Counting the bound states of the Morse potential

In the continuum in three dimensions, H = −∇² + V(r) (ħ = 1, mass ½), with V(r) = 80(5e^(−2r) − 2e^(−r)). For E = 0, −5 and −10, limit the number N(ℓ) of levels below E with angular momentum ℓ, and the total Σ(2ℓ + 1)N(ℓ).

Limits and their constants are rounded outwards to the digits shown (lower ones down, upper ones up), before being turned into whole counts. The tables' limits and the percentages come from the printed numbers.

In t = ln r, N(ℓ) counts the levels of −d²/dt² − q below −λ², where λ = ℓ + ½ and q = r²(E − V). At E = 0, q = 80r²(2 − 5e^(−r))e^(−r), which peaks at r ≈ 2.6 and vanishes at 0.916. As q ≤ 65.42 ≤ 8.5², only ℓ ≤ 7 can count (Hardy). Each nodal interval needs its own share of ∫q₊^p dt, where q₊ = max(q, 0) (Bargmann for p = 1, otherwise Glaser–Martin–Grosse–Thirring):
∫q₊ dt ≈ 77.321, times 1/2, gives N ≤ 38.67/λ
∫q₊² dt ≈ 3717.8, times 3/16, gives N ≤ 697.1/λ³
∫q₊⁴ dt ≈ 1.1451×10⁷, times 945/8192, gives N ≤ 1321000/λ⁷
Solvable wells in t, with y ∝ r^b, give both limits. Pöschl and Teller's c + Ay/(1 + y)² has ⌈(√(A + b²/4) − 2√(λ² − c))/b − ½⌉ levels. A negative count means none. Interval arithmetic proves:
(a) Aimed at ℓ = 5, y = (r/2.6)² allows q ≥ −55.49 + 480y/(1 + y)², so N ≥ ⌈10.465 − √(λ² + 55.49)⌉.
(b) Aimed at ℓ = 0, y = (r/2.6)^(5/2) allows q ≥ −22.29 + 348y/(1 + y)², so N ≥ ⌈6.978 − 4√(λ² + 22.29)/5⌉.
(c) Aimed at ℓ = 5, y = (r/2.6)³ allows q ≤ 0.17 + 268y/(1 + y)², so N ≤ ⌈4.980 − 2√(λ² − 0.17)/3⌉.
(d) Aimed at ℓ = 0, y = (r/2.6)⁴ allows q ≤ 440y/(1 + y)², so N ≤ ⌈4.768 − λ/2⌉.
The table has the three integral limits that depend on λ, which are to be rounded down, and the lettered ones, which are to be rounded up. Then come the range that all the limits prove, and the true N from a validated node count.
ℓ | p=1 | p=2 | p=4 | (a) | (b) | (c) | (d) | proved | N
0 | 77.4 | 5580 | 170000000 | 2.99 | 3.17 | 4.80 | 4.52 | 4–5 | 4
1 | 25.8 | 207 | 77400 | 2.86 | 3.01 | 4.02 | 4.02 | 4–5 | 4
2 | 15.5 | 44.7 | 2170 | 2.60 | 2.70 | 3.34 | 3.52 | 3–4 | 3
3 | 11.1 | 16.3 | 206 | 2.23 | 2.27 | 2.67 | 3.02 | 3 | 3
4 | 8.60 | 7.65 | 35.4 | 1.76 | 1.76 | 1.993 | 2.52 | 2 | 2
5 | 7.04 | 4.19 | 8.68 | 1.20 | 1.17 | 1.33 | 2.02 | 2 | 2
6 | 5.95 | 2.54 | 2.70 | 0.57 | 0.55 | 0.66 | 1.52 | 1 | 1
7 | 5.16 | 1.66 | 0.99 | −0.11 | −0.12 | −0.01 | 1.02 | 0 | 0
The total, 105, is bracketed by 4 + 12 + 15 + 21 + 18 + 22 + 13 = 105 and 5 + 15 + 20 + 21 + 18 + 22 + 13 = 114. For ℓ ≤ 7, Bargmann alone allows 593, and all the integrals 437. Numerically, as λ rises from ½, N drops at λ ≈ 2.13, 4.22, 5.90 and 7.40. These have Σλ ≈ 19.65 and Σλ³ ≈ 695.4, which are 51% and 99.8% of their Lieb–Thirring limits, 38.67 and 697.1.

At E = −5, q = 5r²(−1 + 32e^(−r) − 80e^(−2r)), which peaks at r ≈ 2.1 and vanishes at 1.01 and 3.38. As q ≤ 37.96 ≤ 6.5², only ℓ ≤ 5 can count. The integrals are about 28.100, 826.36 and 883950, so N ≤ 14.05/λ, 155.0/λ³ and 102000/λ⁷.
Morse's c + A(2y − y²) has ⌈(√A − √(λ² − c))/|b| − ½⌉ levels.
(a) Aimed at ℓ = 0, y = r/2.1 allows q ≥ −104.67 + 140(2y − y²), so N ≥ ⌈11.332 − √(λ² + 104.67)⌉.
(b) Aimed at ℓ = 4, y = (r/2.1)⁴ allows q ≤ 0.44 + 152y/(1 + y)², so N ≤ ⌈2.623 − √(λ² − 0.44)/2⌉ for λ² > 0.44.
(c) Aimed at ℓ = 0, y = (r/2)⁶ allows q ≤ 0.09 + 248y/(1 + y)², so N ≤ ⌈2.172 − √(λ² − 0.09)/3⌉.
ℓ | p=1 | p=2 | p=4 | (a) | (b) | (c) | proved | N
0 | 28.1 | 1240 | 13100000 | 1.08 | none | 2.04 | 2–3 | 2
1 | 9.37 | 45.93 | 5970 | 0.99 | 1.96 | 1.69 | 1–2 | 2
2 | 5.62 | 9.92 | 168 | 0.80 | 1.42 | 1.35 | 1–2 | 1
3 | 4.02 | 3.62 | 15.9 | 0.51 | 0.91 | 1.01 | 1 | 1
4 | 3.13 | 1.71 | 2.73 | 0.15 | 0.40 | 0.68 | 1 | 1
5 | 2.56 | 0.94 | 0.67 | −0.29 | −0.10 | 0.35 | 0 | 0
The total, 29, is bracketed by 2 + 3 + 5 + 7 + 9 = 26 and 3 + 6 + 10 + 7 + 9 = 35.

At E = −10, q = 10r²(−1 + 16e^(−r) − 40e^(−2r)), which peaks at r ≈ 1.9 and vanishes at 1.13 and 2.56. As q ≤ 18.04 ≤ 4.5², only ℓ ≤ 3 can count. The integrals are about 9.3127, 131.71 and 32104, so N ≤ 4.657/λ, 24.70/λ³ and 3704/λ⁷.
(a) Aimed at ℓ = 0, y = (r/1.9)^(3/2) allows q ≥ −42.75 + 60(2y − y²), so N ≥ ⌈4.663 − 2√(λ² + 42.75)/3⌉.
(b) Aimed at ℓ = 0, y = (r/1.8)⁸ allows q ≤ 104y/(1 + y)², so N ≤ ⌈0.870 − λ/4⌉.
ℓ | p=1 | p=2 | p=4 | (a) | (b) | proved | N
0 | 9.32 | 198 | 475000 | 0.29 | 0.75 | 1 | 1
1 | 3.11 | 7.32 | 217 | 0.19 | 0.50 | 1 | 1
2 | 1.87 | 1.59 | 6.07 | −0.01 | 0.25 | 0–1 | 1
3 | 1.34 | 0.58 | 0.58 | −0.29 | −0.005 | 0 | 0
The total, 9, is bracketed by 1 + 3 = 4 and 1 + 3 + 5 = 9.